A lower bound worked in full for HGeC, (3e, 3o)

The model geometry is Cs, with these bond lengths in Å: Ge–C 1.77; Ge–H 1.55. Angle: H–Ge–C 123°. H is the Coulomb Hamiltonian of 3 electrons in the 3 natural orbitals of a ²A′ CASSCF/cc-pVDZ solution, with 18 inner orbitals (14 a′, 4 a″) kept full.

Orbitals (Cs labels; main atomic weights):
1 (a″): π(Ge–C); C 2p 57%, Ge 4p 42%
2 (a′): on C; C 2p 77%, Ge 4p 12%
3 (a″): π*(Ge–C); Ge 4p 57%, C 2p 42%

With E_pq = Σ_σ a†_pσ a_qσ, and leaving out the constant energy of the nuclei and inner orbitals, H = Σ h_pq E_pq + ½ Σ (pq|rs)(E_pq E_rs − δ_qr E_ps). The integrals below, rounded to whole millihartrees (mEh), define this finite model, whose lower bounds say nothing about the continuum. Those not related to them by permutation symmetry are zero.
h₁₁ = −1096, h₂₂ = −1215, h₃₃ = −862, h₁₃ = 204
(11|11) = 387, (22|22) = 523, (33|33) = 373, (11|22) = 388, (11|33) = 369, (22|33) = 375
(12|12) = 19, (13|13) = 118, (23|23) = 19
(11|13) = −78, (12|23) = −14, (13|22) = −128, (13|33) = −63

Enclose its lowest doublet energy E by a trial state and a certificate short enough to check.

Energy bounds are rounded outwards (lower ones down, upper ones up), and floors on eigenvalues and the certificate's constant are rounded down. Gaps come from the printed energies.

The determinant Φ with occupations |210⟩ has E₀ = 2h₁₁ + h₂₂ + (11|11) + 2(11|22) − (12|12) = −2263. These orthogonal functions have its spin:
E₃₁²Φ/2, with coupling to Φ (13|13) = 118, lies −2h₁₁ + 2h₃₃ − (11|11) + (33|33) − 2(11|22) + 2(22|33) + (12|12) − (23|23) = 428 above it
E₃₂E₂₁Φ, with squared norm 2 and coupling to Φ h₁₃ + (11|13) + (12|23) + (13|22) = −16
On Φ and these, H − E₀ has the lower triangle [0; 118, 428; −16, 41, 345]. The coefficients 1, −0.26, 0.07 give E ≤ −2263 − 34.4691/1.0774 ≤ −2294.99. Full CI, which is numerically exact, gives E ≤ −2296.174, so the correlation energy E₀ − E is 33.174 mEh.

On 3 electrons, H is a sum over pairs of K = (h + h′)/2 + v, where h and h′ act on the pair's two electrons and v is their repulsion. A doublet has on average 1.5 singlet and 1.5 triplet pairs. Each costs at least K's lowest eigenvalue for its spin (the D condition). The normalized pair 11 has 2×(−1096)/2 + 387 = −709.0, and 12 has (−1096 − 1215)/2 + 388 ± 19. Here are K's blocks, as rounded lower triangles, each with a floor on its eigenvalues that was proved by exact elimination.
Singlet 11, 13, 22, 33: [−709.0; 33.9, −492.0; 19.0, −19.8, −692.0; 118.0, 55.2, 19.0, −489.0] ≥ −762.4
Singlet 12, 23: [−748.5; −40.0, −644.5] ≥ −762.2
Triplet 12, 23: [−786.5; 12.0, −682.5] ≥ −787.9
Triplet 13: −728.0
So E ≥ −1.5×762.4 − 1.5×787.9 ≥ −2325.5, a gap of 88% of the correlation energy.

Holes give the Q condition. The full shell has the Fock elements F₁₁ = −1096 + 387 + 2×388 − 19 + 2×369 − 118 = 668, F₂₂ = −1215 + 523 + 2×388 − 19 + 2×375 − 19 = 796, F₃₃ = −862 + 373 + 2×369 − 118 + 2×375 − 19 = 862 and F₁₃ = −179, and the energy tr(h + F) = −847. Its 3 holes have −F for h and the same repulsion, and form 1.5 singlet and 1.5 triplet pairs.
Singlet 11, 13, 22, 33: [−281.0; 16.3, −278.0; 19.0, −19.8, −273.0; 118.0, 37.5, 19.0, −489.0] ≥ −545.7
Singlet 12, 23: [−325.0; −52.5, −435.0] ≥ −456.1
Triplet 12, 23: [−363.0; 24.5, −473.0] ≥ −478.3
Triplet 13: −514.0
So E ≥ −847 − 1.5×545.7 − 1.5×514.0 ≥ −2436.6, a gap of 423%.

Subtracting squares first does better. Let γ_pq = ⟨E_pq⟩ and Γ_pq,rs = Σ_στ ⟨a†_pσ a†_qτ a_sτ a_rσ⟩ = Γ_qp,sr = Γ_rs,pq in a real state, so that ⟨H⟩ = Σ h_pq γ_pq + ½ Σ (pr|qs) Γ_pq,rs. ‖B‖² is ⟨B†B⟩ summed over any spin components, P†_pq = a†_p↑a†_q↓ + a†_q↑a†_p↓ (one term if p = q), and σ_pq = a†_p σ a_q with Pauli's matrices.
s₁ = ‖σ₁₃ − 0.26σ₃₁ − 0.2σ₁₁ + 0.13σ₂₂‖² = 0.3228γ₁₁ + 0.0507γ₂₂ + 3γ₃₃ − 1.2γ₁₃ − 0.12Γ₁₁,₁₁ + 0.052Γ₁₂,₁₂ + 0.104Γ₁₂,₂₁ − 2.1352Γ₁₃,₁₃ − 1.0676Γ₁₃,₃₁ − 0.0507Γ₂₂,₂₂ + 0.888Γ₁₁,₁₃ + 1.56Γ₁₁,₃₃ − 0.3848Γ₁₂,₂₃ − 0.1924Γ₁₂,₃₂
s₂ = ‖P†₂₂ + 0.53P†₁₁ + 0.15P†₃₃‖² = 1.3034 − 0.2809γ₁₁ − γ₂₂ − 0.0225γ₃₃ + 0.14045Γ₁₁,₁₁ + 0.5Γ₂₂,₂₂ + 0.01125Γ₃₃,₃₃ + 0.53Γ₁₁,₂₂ + 0.0795Γ₁₁,₃₃ + 0.15Γ₂₂,₃₃
s₃ = ‖P†₁₁ − 0.57P†₂₂ + 0.27P†₃₃‖² = 1.3978 − γ₁₁ − 0.3249γ₂₂ − 0.0729γ₃₃ + 0.5Γ₁₁,₁₁ + 0.16245Γ₂₂,₂₂ + 0.03645Γ₃₃,₃₃ − 0.57Γ₁₁,₂₂ + 0.27Γ₁₁,₃₃ − 0.1539Γ₂₂,₃₃

In ⟨H⟩ − 60.2s₁ − 56.4s₂ − 25.8s₃, these coefficients change:
constant: −1.3034×56.4 − 1.3978×25.8 ≥ −109.58
γ₁₁: −1096 − 0.3228×60.2 + 0.2809×56.4 + 25.8 ≈ −1073.79
γ₂₂: −1215 − 0.0507×60.2 + 56.4 + 0.3249×25.8 ≈ −1153.27
γ₃₃: −862 − 3×60.2 + 0.0225×56.4 + 0.0729×25.8 ≈ −1039.45
γ₁₃: 408 + 1.2×60.2 = 480.24
Γ₁₁,₁₁: 193.5 + 0.12×60.2 − 0.14045×56.4 − 0.5×25.8 ≈ 179.9
Γ₁₂,₁₂: 388 − 0.052×60.2 ≈ 384.87
Γ₁₂,₂₁: 19 − 0.104×60.2 ≈ 12.74
Γ₁₃,₁₃: 369 + 2.1352×60.2 ≈ 497.54
Γ₁₃,₃₁: 118 + 1.0676×60.2 ≈ 182.27
Γ₂₂,₂₂: 261.5 + 0.0507×60.2 − 0.5×56.4 − 0.16245×25.8 ≈ 232.16
Γ₃₃,₃₃: 186.5 − 0.01125×56.4 − 0.03645×25.8 ≈ 184.93
Γ₁₁,₁₃: −156 − 0.888×60.2 ≈ −209.46
Γ₁₁,₂₂: 19 − 0.53×56.4 + 0.57×25.8 ≈ 3.81
Γ₁₁,₃₃: 118 − 1.56×60.2 − 0.0795×56.4 − 0.27×25.8 ≈ 12.64
Γ₁₂,₂₃: −28 + 0.3848×60.2 ≈ −4.84
Γ₁₂,₃₂: −256 + 0.1924×60.2 ≈ −244.42
Γ₂₂,₃₃: 19 − 0.15×56.4 + 0.1539×25.8 ≈ 14.51
Sharing each, unrounded, among its equal moments gives new integrals, and a new K.
Singlet 11, 13, 22, 33: [−713.98; 21.68, −376.81; 3.81, −19.80, −688.95; 12.64, 80.70, 14.51, −669.60] ≥ −717.34
Singlet 12, 23: [−715.92; −4.57, −702.36] ≥ −717.32
Triplet 12, 23: [−741.40; −0.27, −740.36] ≥ −741.47
Triplet 13: at least −741.36
So E ≥ −109.58 − 1.5×717.34 − 1.5×741.47 ≥ −2297.80, a gap of 4.9%, and with the short trial state −2297.80 ≤ E ≤ −2294.99.

What each square buys, with the weights optimized afresh each time:
square | E ≥ with those up to it | E ≥ with all but it
s₁ | −2325.1 | −2325.4
s₂ | −2307.9 | −2320.8
s₃ | −2297.8 | −2307.9

A semidefinite program over all squares of aa, a†a† and a†a (DQG) certifies −2297.300 (a gap of 3.4%, in 0.01 s). Adding T1 and T2′, the sums of two squares of cubic operators whose three-electron terms cancel, gives −2296.175 (exact but for rounding).